Two electrons in BH₂⁵⁺, with neighbouring nuclei 0.4 bohr apart

Nuclei of charges 5, 1 and 1 are fixed with the last two 0.4 bohr from the first, at a right angle. In atomic units and in the continuum, an electron has h = −∇²/2 − Σ Zₖ/rₖ. Bound the lowest level E of H = h₁ + h₂ + 1/r₁₂.

Final and intermediate bounds are rounded outwards (lower ones down, upper ones up). Gaps come from the printed bounds.

1. The united atom. Sharing the kinetic energy and the repulsion as 5/7, 1/7, 1/7 makes H an average of ions of charge 7. Their bare ground state has ⟨r₁₂⟩ = 5/16, so Bazley's projection gives E ≥ −49 + min(16/5, 147/8) = −45.8.

2. The two lowest levels e₁ and e₂ of h. With K = (κ² − ∇²)/2, each 1/rₖ is K/κ on e^(−κrₖ) and at most K/(2κ) on its K-orthogonal complement (Coulomb Sturmians). In K's inner product their normalized overlap is S = (1 + κd)e^(−κd) at distance d. So h's nth level is at least −κ²/2 if Σ Zₖ + λₙ ≤ 2κ, where λₙ is the nth largest eigenvalue of SₖₗZₗ.
At κ = 6.12, S is at most 0.2982 (d = 0.4) and 0.1400 (d = 0.4√2), and λ₁ is at most the largest row sum with the weights 1, 0.37, 0.37:
nucleus 1: 5 + 0.74·0.2982 ≤ 5.221
nuclei 2 and 3: 1 + (5·0.2982 + 0.37·0.1400)/0.37 ≤ 5.170
As 7 + 5.221 ≤ 2·6.12, e₁ ≥ −6.12²/2 ≥ −18.73.
At κ = 4.16, S, rounded up by less than 0.001, is 0.505 and 0.319, and by interlacing λ₂ is at most the largest absolute row sum after removing nucleus 1:
nuclei 2 and 3: 1 + 0.319 = 1.319
As 7 + 1.319 ≤ 2·4.16, e₂ ≥ −8.66. Without repulsion, E ≥ −2·18.73 = −37.46.

3. Projecting on the unknown orbital. With Δ = e₂ − e₁, the dipole sum rule limits each coordinate's variance in h's ground state to 1/(2Δ), so ⟨r₁₂⟩ ≤ √(3/Δ) for two electrons in it. Bazley's bound 2e₁ + min(√(Δ/3), Δ) rises with both levels, so their lower bounds may stand in.
E ≥ −2·18.73 + min(√(10.07/3), 10.07) ≥ −35.63.

4. A trial state. Put both electrons in e^(−s) at nucleus 1, with s = 5r. Its kinetic energy is (1/2)·5², its self-repulsion is (5/8)·5, and its potential is 5·v(s), with v = 1/s − (1/s + 1)e^(−2s).
Charge 5 at the centre: v = 1.
Charge 2 at distance 0.4: s = 2 and v ≥ 0.47252.
So E ≤ 5² − 10·(5 + 2·0.47252) + (5/8)·5 ≤ −31.32.

Result: −35.63 ≤ E ≤ −31.32. Relative to the trial state's total binding, 31.32, the gaps are 46.2% (united atom), 19.6% (no repulsion) and 13.8% (sum rule). A Gaussian basis gives e₁ ≈ −17.37 and e₂ ≈ −6.22 (uncertified), with which step 3 would give −32.81. Every triplet lies above −18.73 − 8.66 = −27.39, so at least 3.93 above E.

Second case. Nuclei of charges 5, 1 and 1 are fixed with the last two 0.8 bohr from the first, at a right angle.

1. The united atom. As in the last case.

2. The two lowest levels e₁ and e₂ of h.
At κ = 6.02, S is at most 0.0472 (d = 0.8) and 0.0087 (d = 0.8√2), and λ₁ is at most the largest row sum with the weights 1, 0.059, 0.059:
nucleus 1: 5 + 0.118·0.0472 ≤ 5.006
nuclei 2 and 3: 1 + (5·0.0472 + 0.059·0.0087)/0.059 ≤ 5.009
As 7 + 5.009 ≤ 2·6.02, e₁ ≥ −6.02²/2 ≥ −18.13.
At κ = 4.03, S, rounded up by less than 0.001, is 0.169 and 0.059, and by interlacing λ₂ is at most the largest absolute row sum after removing nucleus 1:
nuclei 2 and 3: 1 + 0.059 = 1.059
As 7 + 1.059 ≤ 2·4.03, e₂ ≥ −8.13. Without repulsion, E ≥ −2·18.13 = −36.26.

3. Projecting on the unknown orbital.
E ≥ −2·18.13 + min(√(10/3), 10) ≥ −34.44.

4. A trial state. Put both electrons in e^(−s) at nucleus 1, with s = 4.7r. Its kinetic energy is (1/2)·4.7², its self-repulsion is (5/8)·4.7, and its potential is 4.7·v(s), with v = 1/s − (1/s + 1)e^(−2s).
Charge 5 at the centre: v = 1.
Charge 2 at distance 0.8: s = 3.76 and v ≥ 0.26527.
So E ≤ 4.7² − 9.4·(5 + 2·0.26527) + (5/8)·4.7 ≤ −26.95.

Result: −34.44 ≤ E ≤ −26.95. Relative to the trial state's total binding, 26.95, the gaps are 69.9% (united atom), 34.5% (no repulsion) and 27.8% (sum rule). A Gaussian basis gives e₁ ≈ −15.02 and e₂ ≈ −5.89 (uncertified), with which step 3 would give −28.30. Every triplet lies above −18.13 − 8.13 = −26.26, so at least 0.69 above E.

Third case. Nuclei of charges 5, 1 and 1 are fixed with the last two 1.4 bohr from the first, at a right angle.

1. The united atom. As in the last case.

2. The two lowest levels e₁ and e₂ of h.
At κ = 6.01, S is at most 0.0021 (d = 1.4) and 0.0001 (d = 1.4√2), and λ₁ is at most the largest row sum with the weights 1, 0.01, 0.01:
nucleus 1: 5 + 0.02·0.0021 ≤ 5.001
nuclei 2 and 3: 1 + (5·0.0021 + 0.01·0.0001)/0.01 ≤ 2.051
As 7 + 5.001 ≤ 2·6.01, e₁ ≥ −6.01²/2 ≥ −18.07.
At κ = 4.01, S, rounded up by less than 0.001, is 0.025 and 0.004, and by interlacing λ₂ is at most the largest absolute row sum after removing nucleus 1:
nuclei 2 and 3: 1 + 0.004 = 1.004
As 7 + 1.004 ≤ 2·4.01, e₂ ≥ −8.05. Without repulsion, E ≥ −2·18.07 = −36.14.

3. Projecting on the unknown orbital.
E ≥ −2·18.07 + min(√(10.02/3), 10.02) ≥ −34.32.

4. A trial state. Put both electrons in e^(−s) at nucleus 1, with s = 4.7r. Its kinetic energy is (1/2)·4.7², its self-repulsion is (5/8)·4.7, and its potential is 4.7·v(s), with v = 1/s − (1/s + 1)e^(−2s).
Charge 5 at the centre: v = 1.
Charge 2 at distance 1.4: s = 6.58 and v ≥ 0.15197.
So E ≤ 4.7² − 9.4·(5 + 2·0.15197) + (5/8)·4.7 ≤ −24.82.

Result: −34.32 ≤ E ≤ −24.82. Relative to the trial state's total binding, 24.82, the gaps are 84.5% (united atom), 45.6% (no repulsion) and 38.3% (sum rule). A Gaussian basis gives e₁ ≈ −13.93 and e₂ ≈ −4.99 (uncertified), with which step 3 would give −26.13.